The second electron miniband of an InAs/InP superlattice with seven layers in 29.4 nm

At zero in-plane momentum, an electron's envelope u(z) has H = −(d/dz) p (d/dz) + V, with p = (38.1/m) meV nm² for a relative mass m. These model layers repeat without end:

layer | material | d (nm) | V (meV) | m
1 | InP | 3 | 600 | 0.08
2 | InAs | 6 | 0 | 0.023
3 | InAs0.5P0.5 | 2 | 300 | 0.05
4 | InP | 1.2 | 600 | 0.08
5 | InAs | 8 | 0 | 0.023
6 | InP | 1.2 | 600 | 0.08
7 | InAs | 8 | 0 | 0.023

Enclose miniband 2 for all Bloch vectors, in meV.

All bounds are rounded outwards (lower ones down, upper ones up). Widths, gaps and percentages come from the printed bounds.

A free (Neumann) cut lets u jump, so it can only lower the levels. A hard (Dirichlet) one forces u = 0, and can only raise them. Neither leaves any dependence on the Bloch vector. Cutting all seven interfaces leaves boxes with levels V + p(jπ/d)², from j = 0 if free and j = 1 if hard. Here p ≈ 476.25, 1656.5, 762.0, 476.25, 1656.5, 476.25, 1656.5 and pπ²/d² ≈ 522.3, 454.1, 1880, 3264, 255.5, 3264, 255.5. Rounded outwards, the free levels start 0, 0, 0 and the hard ones 256, 256, 455.

Cutting through the middles of layers 1, 4 and 6 leaves three wells.

between layers | lowest free levels ≥ | lowest hard levels ≤
1 and 4 | 106.8 | 120.5, 549.2
4 and 6 | 57.8, 326.7 | 124.7
6 and 1 | 69.0, 349.1 | 106.9, 476.0

Sorted, these put miniband 2 in [69.0, 120.5] and miniband 3 above 106.8, which doesn't separate them.

Each level is certified by a count. A layer's solution with end values u and w gives ⟨H − E⟩ = a(u² + w²) − 2buw, where q = √(|E − V|/p), a = pq cot qd and b = pq/sin qd (hyperbolic if E < V). Adding these forms gives an exact Schur complement, a cyclic matrix in which neighbouring interfaces couple by −b (the last by +b if u is antiperiodic). So the levels below E number Σ ⌊qd/π⌋, over layers with E > V, plus that matrix's negative pivots (Wittrick–Williams).

By Floquet theory the bottom of miniband 2 is the second antiperiodic level. At E = 99.3, with p and q unrounded in the later columns:

layer | E − V | q | qd | a | b
1 | −500.7 | 1.0253 | 3.076 | 490.41 | 45.16
2 | 99.3 | 0.2448 | 1.469 | 41.42 | 407.69
3 | −200.7 | 0.5132 | 1.026 | 506.26 | 321.50
4 | −500.7 | 1.0253 | 1.230 | 579.47 | 311.98
5 | 99.3 | 0.2448 | 1.959 | −165.72 | 438.13
6 | −500.7 | 1.0253 | 1.230 | 579.47 | 311.98
7 | 99.3 | 0.2448 | 1.959 | −165.72 | 438.13

From the interface before layer 1, the diagonal is 324.69, 531.83, 547.68, 1085.73, 413.75, 413.75, 413.75 and the corner entry 438.13. These rounded entries have pivots 325, 526, 231, 639, 261, −320, 3.3, of the same signs as the exact ones, so the count is 0 + 1 = 1 and the bottom is above 99.3.

The top of miniband 2 is the second periodic level. At E = 102.6:

layer | E − V | q | qd | a | b
1 | −497.4 | 1.0220 | 3.066 | 488.83 | 45.47
2 | 102.6 | 0.2489 | 1.493 | 32.04 | 413.50
3 | −197.4 | 0.5090 | 1.018 | 504.32 | 322.37
4 | −497.4 | 1.0220 | 1.226 | 578.37 | 312.45
5 | 102.6 | 0.2489 | 1.991 | −184.19 | 451.54
6 | −497.4 | 1.0220 | 1.226 | 578.37 | 312.45
7 | 102.6 | 0.2489 | 1.991 | −184.19 | 451.54

From the interface before layer 1, the diagonal is 304.64, 520.87, 536.36, 1082.69, 394.18, 394.18, 394.18 and the corner entry −451.54. These rounded entries have pivots 305, 514, 204, 573, 224, −517, −0.88, of the same signs as the exact ones, so the count is 0 + 2 = 2 and the top is below 102.6.

Bisecting on the same count gives the levels for each choice of cut:

cut at | bottom ≥ | top ≤ | excess over the last row's width | time
every interface | 0 | 256 | 7777% | –
every barrier | 69.0 | 120.5 | 1485% | 0.3 s
middle of layer 1 only | 99.23 | 103.14 | 20% | 0.1 s on average
middle of layer 2 only | 97.53 | 103.29 | 77% | –
middle of layer 3 only | 87.8 | 104.3 | 408% | –
middle of layer 4 only | 95.4 | 114.1 | 475% | –
middle of layer 5 only | 83.4 | 113.6 | 829% | –
middle of layer 6 only | 71.0 | 103.5 | 900% | –
middle of layer 7 only | 86.2 | 115.2 | 792% | –
no cut | 99.34 | 102.59 | – | 88 ms

With no cut, the bottom is also at most 99.35 and the top at least 102.58, so the width lies in [3.23, 3.25]. Miniband 1 ends in [70.80, 70.81], so the gap below lies in [28.53, 28.55]. Miniband 3 starts in [115.24, 115.25], so the gap above lies in [12.65, 12.67].